Three-index conditions on a few orbitals: HNS with N–S at 2.3 Å, (10e, 8o)

The model geometry is Cs, with these bond lengths in Å: N–S 1.57; N–H 1.03. Angle: H–N–S 109°. From there N–S is set to 2.3 Å, the pieces moving rigidly. H is the Coulomb Hamiltonian of 10 electrons in the 8 natural orbitals of a ¹A′ CASSCF/cc-pVDZ solution, with 7 inner orbitals (6 a′, 1 a″) kept full. This finite model is defined by its integrals in double precision, and its lower bounds say nothing about the continuum.

Orbitals (Cs labels; main atomic weights):
1 (a′): mainly s; S 3s 87%, N 2s 10%
2 (a′): mainly s; N 2s 74%, N 2p 12%
3 (a′): σ(N–H); N 2p 57%, H 1s 36%
4 (a′): σ(N–S); N 2p 51%, S 3p 49%
5 (a″): π(N–S); S 3p 52%, N 2p 48%
6 (a″): π*(N–S); N 2p 52%, S 3p 48%
7 (a′): σ*(N–S); S 3p 49%, N 2p 48%
8 (a′): σ*(N–H); H 1s 58%, N 2p 29%

The determinant Φ with occupations |22222000⟩ lies at −452.2717 hartree. E is H's lowest singlet eigenvalue, in millihartree (mEh) from there, and −E will be called the correlation energy. On which orbitals must T1 and T2′ be imposed to mend the DQG lower bound?

Energy bounds are rounded outwards (lower ones down, upper ones up). The gaps and percentages that follow come from the printed numbers.

⟨H⟩ is linear in the one- and two-electron density matrices (the moments), so its minimum under conditions that every state obeys is a lower bound, here certified in interval arithmetic. The minimizing moments are called the optimum. With annihilators a, occupations n = a†a and their total N, ⟨B†B⟩ ≥ 0 for any linear combination B of monomials aa (D), a†a† (Q) or a†a (G). For aaa (T1) or a†aa (T2), the three-electron terms cancel in ⟨B†B + BB†⟩ ≥ 0. T2′ is ⟨B†B + CC†⟩ ≥ 0, where C is of type a†aa and B adds single annihilators to it. The moments are spin-invariant, and obey the sum rules ⟨X(N − 10)⟩ = ⟨XS_z⟩ = 0 for X = 1 or a†a.

Full CI (616 ¹A′ functions) gives a state Ψ with the leading weights |22222000⟩ 0.631, |22220200⟩ 0.201, |22211110⟩ 0.061, |22202020⟩ 0.049, |22200220⟩ 0.036, |22022002⟩ 0.0064 and occupations 1.998, 1.994, 1.974, 1.758, 1.450, 0.552, 0.245, 0.028. Ψ proves E ≤ −237.747 and is numerically exact, so a lower bound's gap to that is its own slack. DQG gives E ≥ −253.18 in 0.6 s, a gap of 15.433 mEh, or 6.5% of the correlation energy.

Restricted to k orbitals, T1 and T2′ are matrices with one row for each operator, or k(2k² − k + 1) spin-adapted rows. The DQG optimum, with (uncertified) occupations 1.996, 1.981, 1.966, 1.772, 1.535, 0.492, 0.228, 0.032, violates them by over 10⁻⁵ on 11 of the 28 pairs, 53 of the 56 triples and 70 of the 70 quadruples of orbitals. An eigenvalue is the least value of a condition's mean square over B with coefficients of norm 1. Each line below adds the conditions on one of the most violated sets to DQG, or on all sets of a size at once, as separate matrices.
orbitals | rows | lowest eigenvalue | E ≥ | DQG gap closed
{5,7} | 14 | −0.012 | −253.12 | 0.4%
{4,6} | 14 | −0.0036 | −253.18 | 0%
{5,6,7} | 48 | −0.015 | −252.87 | 2.0%
{2,5,7} | 48 | −0.014 | −253.04 | 0.9%
{4,5,7} | 48 | −0.013 | −252.86 | 2.1%
{4,5,6,7} | 116 | −0.039 | −251.45 | 11%
{3,5,6,7} | 116 | −0.018 | −252.60 | 3.8%
{2,5,6,7} | 116 | −0.017 | −252.72 | 3.0%
{1,5,6,7} | 116 | −0.016 | −252.83 | 2.3%
all pairs | 392 | – | −253.02 | 1.0%
all triples | 2688 | – | −250.77 | 16%
all quadruples | 8120 | – | −247.69 | 36%

Now grow the best of those quadruples, 4 [σ(N–S)], 5 [π(N–S)], 6 [π*(N–S)] and 7 [σ*(N–S)], by adding each time the orbital that exposes the lowest eigenvalue. The DQG optimum violates T1 on the set. Take B₁ = a₆↓a₅↑a₄↑ and B₂ = a₇↑a₄↓a₄↑ (braces are anticommutators).
rounded mean of | Ψ | DQG
{B₁†, B₁} = n₄↑n₅↑n₆↓ + (1−n₄↑)(1−n₅↑)(1−n₆↓) = 1 − n₄↑ − n₅↑ − n₆↓ + n₄↑n₅↑ + n₄↑n₆↓ + n₅↑n₆↓ | 0.002 | 0.003
{B₂†, B₂} = n₄↑n₄↓n₇↑ + (1−n₄↑)(1−n₄↓)(1−n₇↑) | 0.002 | 0.000
{B₁†, B₂} = [n₄↑ + (1−n₄↑)]a†₅↑a†₆↓a₇↑a₄↓ = a†₅↑a†₆↓a₇↑a₄↓ | 0.000 | 0.007
In the last column B₂ has a mean square of about zero, which by Cauchy–Schwarz leaves no room for such a cross term. For B = B₁ − B₂, ⟨B†B + BB†⟩ = 0.003 + 0.000 − 2×0.007 = −0.011, against 0.004 in Ψ.
The DQG optimum violates T2′ on the set. Take B₁ = a†₇↓a₇↑a₄↑ and B₂ = a†₅↓a₅↑a₄↑.
rounded mean of | Ψ | DQG
{B₁†, B₁} = n₄↑n₇↑(1−n₇↓) + (1−n₄↑)(1−n₇↑)n₇↓ = n₇↓ + n₄↑n₇↑ − n₄↑n₇↓ − n₇↑n₇↓ | 0.034 | 0.009
{B₂†, B₂} = n₄↑n₅↑(1−n₅↓) + (1−n₄↑)(1−n₅↑)n₅↓ | 0.002 | −0.002
{B₁†, B₂} = [n₄↑ + (1−n₄↑)]a†₅↓a†₇↑a₇↓a₅↑ = a†₅↓a†₇↑a₇↓a₅↑ | −0.002 | 0.012
The last column's −0.002 for B₂ is already impossible, and the cross term makes it worse. For B = B₁ − B₂, ⟨B†B + BB†⟩ = 0.009 − 0.002 − 2×0.012 = −0.017, against 0.040 in Ψ. With 116 rows on {4,5,6,7} (0.4 s), E ≥ −251.45: 11% of the DQG gap is closed.

Adding orbital 1, 2, 3 or 8 would expose an eigenvalue of −0.0035, −0.0083, −0.013 or −0.0062, so 3 [σ(N–H)] is next. The previous optimum violates T2′ on the enlarged set. Take B₁ = a†₃↑a₆↑a₅↑ and B₂ = a†₄↓a₆↓a₅↑.
rounded mean of | Ψ | optimum
{B₁†, B₁} = (1−n₃↑)n₅↑n₆↑ + n₃↑(1−n₅↑)(1−n₆↑) = n₃↑ − n₃↑n₅↑ − n₃↑n₆↑ + n₅↑n₆↑ | 0.0182 | 0.0158
{B₂†, B₂} = (1−n₄↓)n₅↑n₆↓ + n₄↓(1−n₅↑)(1−n₆↓) | 0.0019 | 0.0024
{B₁†, B₂} = −[n₅↑ + (1−n₅↑)]a†₄↓a†₆↑a₆↓a₃↑ = −a†₄↓a†₆↑a₆↓a₃↑ | −0.0004 | −0.0082
In the last column the cross term's size exceeds the Cauchy–Schwarz limit √(0.0158×0.0024) = 0.0062. For B = B₁ + 2B₂, ⟨B†B + BB†⟩ = 0.0158 + 4×0.0024 − 4×0.0082 = −0.0074, against 0.0242 in Ψ. With 230 rows on {3,4,5,6,7} (0.7 s), E ≥ −250.67: 16% of the DQG gap is closed.

Adding orbital 1, 2 or 8 would expose an eigenvalue of −0.0030, −0.0076 or −0.0087, so 8 [σ*(N–H)] is next. The previous optimum violates T1 on the enlarged set. Take B₁ = a₇↑a₃↓a₃↑ and B₂ = a₈↑a₄↓a₃↑.
rounded mean of | Ψ | optimum
{B₁†, B₁} = n₃↑n₃↓n₇↑ + (1−n₃↑)(1−n₃↓)(1−n₇↑) = 1 − n₃↑ − n₃↓ − n₇↑ + n₃↑n₃↓ + n₃↑n₇↑ + n₃↓n₇↑ | 0.1280 | 0.1269
{B₂†, B₂} = n₃↑n₄↓n₈↑ + (1−n₃↑)(1−n₄↓)(1−n₈↑) | 0.0021 | 0.0000
{B₁†, B₂} = [n₃↑ + (1−n₃↑)]a†₃↓a†₇↑a₈↑a₄↓ = a†₃↓a†₇↑a₈↑a₄↓ | −0.0097 | −0.0121
In the last column B₂ has a mean square of about zero, which by Cauchy–Schwarz leaves no room for such a cross term. For B = B₁ + 7B₂, ⟨B†B + BB†⟩ = 0.1269 + 49×0.0000 − 14×0.0121 = −0.0425, against 0.0951 in Ψ.
The previous optimum violates T2′ on the enlarged set. For B = a†₇↓a₈↑a₃↑, {B†, B} = n₃↑(1−n₇↓)n₈↑ + (1−n₃↑)n₇↓(1−n₈↑) = n₇↓ − n₃↑n₇↓ + n₃↑n₈↑ − n₇↓n₈↑ has the mean 0.0013 in Ψ, but −0.0013 in that optimum. With 402 rows on {3,4,5,6,7,8} (1.2 s), E ≥ −248.03: 33% of the DQG gap is closed.

Adding orbital 1 or 2 would expose an eigenvalue of −0.0032 or −0.0093, so 2 [mainly s] is next. The previous optimum violates T1 on the enlarged set. Take B₁ = a₈↑a₇↑a₂↓ and B₂ = a₈↑a₇↑a₃↓.
rounded mean of | Ψ | optimum
{B₁†, B₁} = n₂↓n₇↑n₈↑ + (1−n₂↓)(1−n₇↑)(1−n₈↑) = 1 − n₂↓ − n₇↑ − n₈↑ + n₂↓n₇↑ + n₂↓n₈↑ + n₇↑n₈↑ | 0.0027 | 0.0027
{B₂†, B₂} = n₃↓n₇↑n₈↑ + (1−n₃↓)(1−n₇↑)(1−n₈↑) | 0.0011 | 0.0024
{B₁†, B₂} = [n₇↑n₈↑ − (1−n₇↑)(1−n₈↑)]a†₂↓a₃↓ = −(1 − n₇↑ − n₈↑)a†₂↓a₃↓ | −0.0001 | 0.0036
In the last column the cross term's size exceeds the Cauchy–Schwarz limit √(0.0027×0.0024) = 0.0025. For B = B₁ − B₂, ⟨B†B + BB†⟩ = 0.0027 + 0.0024 − 2×0.0036 = −0.0021, against 0.0040 in Ψ.
The previous optimum violates T2′ on the enlarged set. Take B₁ = a†₄↓a₈↑a₂↑, B₂ = a†₄↓a₈↑a₃↑ and B₃ = a†₄↓a₆↑a₅↑.
rounded mean of | Ψ | optimum
{B₁†, B₁} = n₂↑(1−n₄↓)n₈↑ + (1−n₂↑)n₄↓(1−n₈↑) = n₄↓ − n₂↑n₄↓ + n₂↑n₈↑ − n₄↓n₈↑ | 0.0046 | 0.0057
{B₂†, B₂} = n₃↑(1−n₄↓)n₈↑ + (1−n₃↑)n₄↓(1−n₈↑) | 0.0008 | 0.0014
{B₃†, B₃} = (1−n₄↓)n₅↑n₆↑ + n₄↓(1−n₅↑)(1−n₆↑) | 0.0016 | 0.0013
{B₁†, B₂} = [(1−n₄↓)n₈↑ − n₄↓(1−n₈↑)]a†₂↑a₃↑ = −(n₄↓ − n₈↑)a†₂↑a₃↑ | −0.0002 | 0.0029
{B₁†, B₃} = [(1−n₄↓) + n₄↓]a†₂↑a†₈↑a₆↑a₅↑ = a†₂↑a†₈↑a₆↑a₅↑ | 0.0004 | 0.0026
{B₂†, B₃} = [(1−n₄↓) + n₄↓]a†₃↑a†₈↑a₆↑a₅↑ = a†₃↑a†₈↑a₆↑a₅↑ | −0.0002 | −0.0002
For B = B₁ − B₂ − B₃, the last column gives ⟨B†B + BB†⟩ = 0.0057 + 0.0014 + 0.0013 − 2×0.0029 − 2×0.0026 − 2×0.0002 = −0.0030, against 0.0062 in Ψ. With 644 rows on {2,3,4,5,6,7,8} (2.1 s), E ≥ −242.69: 68% of the DQG gap is closed.

Orbital 1 [mainly s] comes last. With 968 rows on {1,2,3,4,5,6,7,8} (5.5 s), E ≥ −239.337: 90% of the DQG gap is closed, and 1.590 mEh (0.67% of the correlation energy) is left.

Leaving one orbital out loses part of the full gain, from DQG to T1 and T2′ on all orbitals:
orbital | occupation in Ψ | E ≥ | share of the full gain lost
1 [mainly s] | 1.998 | −242.69 | 24%
2 [mainly s] | 1.994 | −247.01 | 55%
3 [σ(N–H)] | 1.974 | −247.67 | 60%
4 [σ(N–S)] | 1.758 | −246.90 | 55%
5 [π(N–S)] | 1.450 | −245.92 | 48%
6 [π*(N–S)] | 0.552 | −245.91 | 47%
7 [σ*(N–S)] | 0.245 | −246.95 | 55%
8 [σ*(N–H)] | 0.028 | −247.27 | 57%

So 7 of the 8 orbitals, with 67% of the rows, bring 76% of what all 8 gain.